Freezing one spin at a time: a lower bound for a C₁₄H₁₄ dication with one hexagon in the Hubbard model

The neutral parent is C₁₄H₁₄, with the SMILES [CH2]C(=C)C=C([CH2])C=Cc1ccccc1. Its 14 carbons, numbered in that order, have one π orbital each, and the 14 bonds are 1–2–3, 4–5–6, 7–8–…–14, 2–4, 5–7 and 9–14. The Hamiltonian is H = −t Σ hᵢⱼ + U Σ nᵢ↑nᵢ↓, where hᵢⱼ = Σσ (c†ᵢσ cⱼσ + h.c.) hops along a bond. Here t = 1 and U = 1, so energies are in units of t.

We bound E₀, the lowest energy of this finite lattice model with 12 π electrons, from below using only 14×14 matrices.

Bounds are rounded outwards (lower ones down, upper ones up), unless marked “about”. Gaps and percentages come from the printed numbers.

The Hückel levels are ±2.182, ±2, ±1.561, ±1.232, ±1, ±0.533 and 0 (twice), so 12 free electrons close a shell below a gap of 0.533. Minimizing the one-body part and the interaction separately gives about −17.02. From above, the best determinant found gives −14.275 and a matrix-product state of bond dimension 200 gives E₀ ≤ −14.495, a correlation energy of 0.220.

Every multiplet has a state with six electrons of each spin. Write H = H↑ + H↓, where H↑ has the up spins' one-body terms and half of the interaction. The down electrons don't move in H↑ (a Falicov–Kimball model), so its minimum is found by freezing them on six atoms, raising those by 0.5, and filling the lowest six levels. H↓ has the same minimum. There are 3,003 patterns, in 1,355 symmetry classes, and all were bounded in interval arithmetic in 0.1 s. These are the lowest eight and the highest two. A bond is cut if just one of its ends holds a frozen electron.

frozen on | equivalent patterns | bonds cut | moving electrons there | energy ≥
{1, 3, 4, 6, 7, 11} | 2 | 9 | 1.57 | −7.6182
{1, 3, 4, 6, 7, 9} | 1 | 10 | 1.57 | −7.6172
{1, 3, 4, 6, 7, 10} | 2 | 9 | 1.60 | −7.6093
{1, 3, 4, 6, 7, 12} | 1 | 9 | 1.60 | −7.6093
{1, 3, 4, 6, 11, 13} | 1 | 9 | 1.61 | −7.6071
{1, 3, 4, 6, 10, 12} | 2 | 9 | 1.62 | −7.6043
{1, 3, 4, 6, 9, 11} | 2 | 10 | 1.62 | −7.6036
{1, 3, 4, 6, 10, 14} | 1 | 9 | 1.62 | −7.6031
{7, 8, 9, 10, 11, 12} | 2 | 3 | 2.83 | −7.0484
{9, 10, 11, 12, 13, 14} | 1 | 1 | 2.94 | −7.0230

With {1, 3, 4, 6, 7, 11} frozen, the filled levels are −2.105, −1.792, −1.383, −1.119, −0.864 and −0.356, and the next is 0.500. Before rounding, the filled levels add up to the table's first energy, so E₀ ≥ 2×(−7.6182) = −15.2364. That closes 71% of the distance from −17.02 to the upper bound and leaves 337% of the correlation energy.

Nothing yet makes the frozen and the moving electrons share one density, as the two spins do at Sᶻ = 0 in any multiplet. Adding Σ wᵢ(nᵢ↑ − nᵢ↓) to H↑ and subtracting it from H↓ leaves H unchanged, and keeps the halves mirror images. A moving electron now pays wᵢ and a frozen one −wᵢ. The table gives mean densities per spin and atom for the pattern above, each rounded on its own, and tuned values of w, with w₁ = 0.

equivalent atoms | frozen | moving | trial state | w
1, 3 | 1 | 0.16 | 0.23 | 0
2 | 0 | 0.58 | 0.46 | 0.14
4 | 1 | 0.25 | 0.32 | 0.05
5 | 0 | 0.58 | 0.47 | 0.14
6 | 1 | 0.22 | 0.32 | 0.04
7 | 1 | 0.37 | 0.50 | 0.14
8 | 0 | 0.62 | 0.48 | 0.13
9 | 0 | 0.49 | 0.50 | 0.13
10, 14 | 0 | 0.55 | 0.50 | 0.13
11, 13 | 1/2 | 0.45 | 0.50 | 0.13
12 | 0 | 0.56 | 0.50 | 0.13

lowest patterns now | bonds cut | filled levels' sum ≥ | Σw over the pattern | energy ≥
{2, 6, 8, 10, 12, 14} | 12 | −6.6023 | 0.7 | −7.3023
{2, 5, 8, 10, 12, 14} | 14 | −6.5007 | 0.8 | −7.3007
{2, 5, 6, 8, 10, 14} | 11 | −6.5890 | 0.71 | −7.2990
{1, 4, 5, 8, 10, 14} | 10 | −6.7188 | 0.58 | −7.2988
{1, 4, 8, 10, 12, 14} | 11 | −6.7286 | 0.57 | −7.2986
{2, 5, 6, 8, 10, 12} | 11 | −6.5885 | 0.71 | −7.2985

So E₀ ≥ 2×(−7.3023) = −14.6046, and the gap shrinks by 85%, to 50% of the correlation energy. For other U and electron numbers N the same steps give:

U | N | a lowest pattern at w = 0 | bonds cut | E₀ ≥ | with tuned w | E₀ ≤ (determinant)
−4 | 12 | {2, 5, 8, 10, 12, 14} | 14 | −33.249 | −32.808 | −30.496
0.5 | 12 | {1, 3, 4, 6, 7, 11} | 9 | −16.072 | −15.731 | −15.641
2 | 12 | {1, 3, 4, 6, 7, 11} | 9 | −13.850 | −12.848 | −11.670
4 | 12 | {1, 3, 4, 6, 7, 11} | 9 | −11.907 | −10.775 | −8.121
8 | 12 | {1, 3, 4, 6, 7, 11} | 9 | −9.813 | −8.795 | −5.499
16 | 12 | {1, 3, 4, 6, 7, 11} | 9 | −8.183 | −7.667 | −4.434
1 | 10 | {1, 3, 4, 6, 8} | 7 | −14.992 | −14.246 | −13.995
1 | 14 | {2, 4, 6, 7, 9, 11, 13} | 13 | −14.241 | −14.241 | −13.806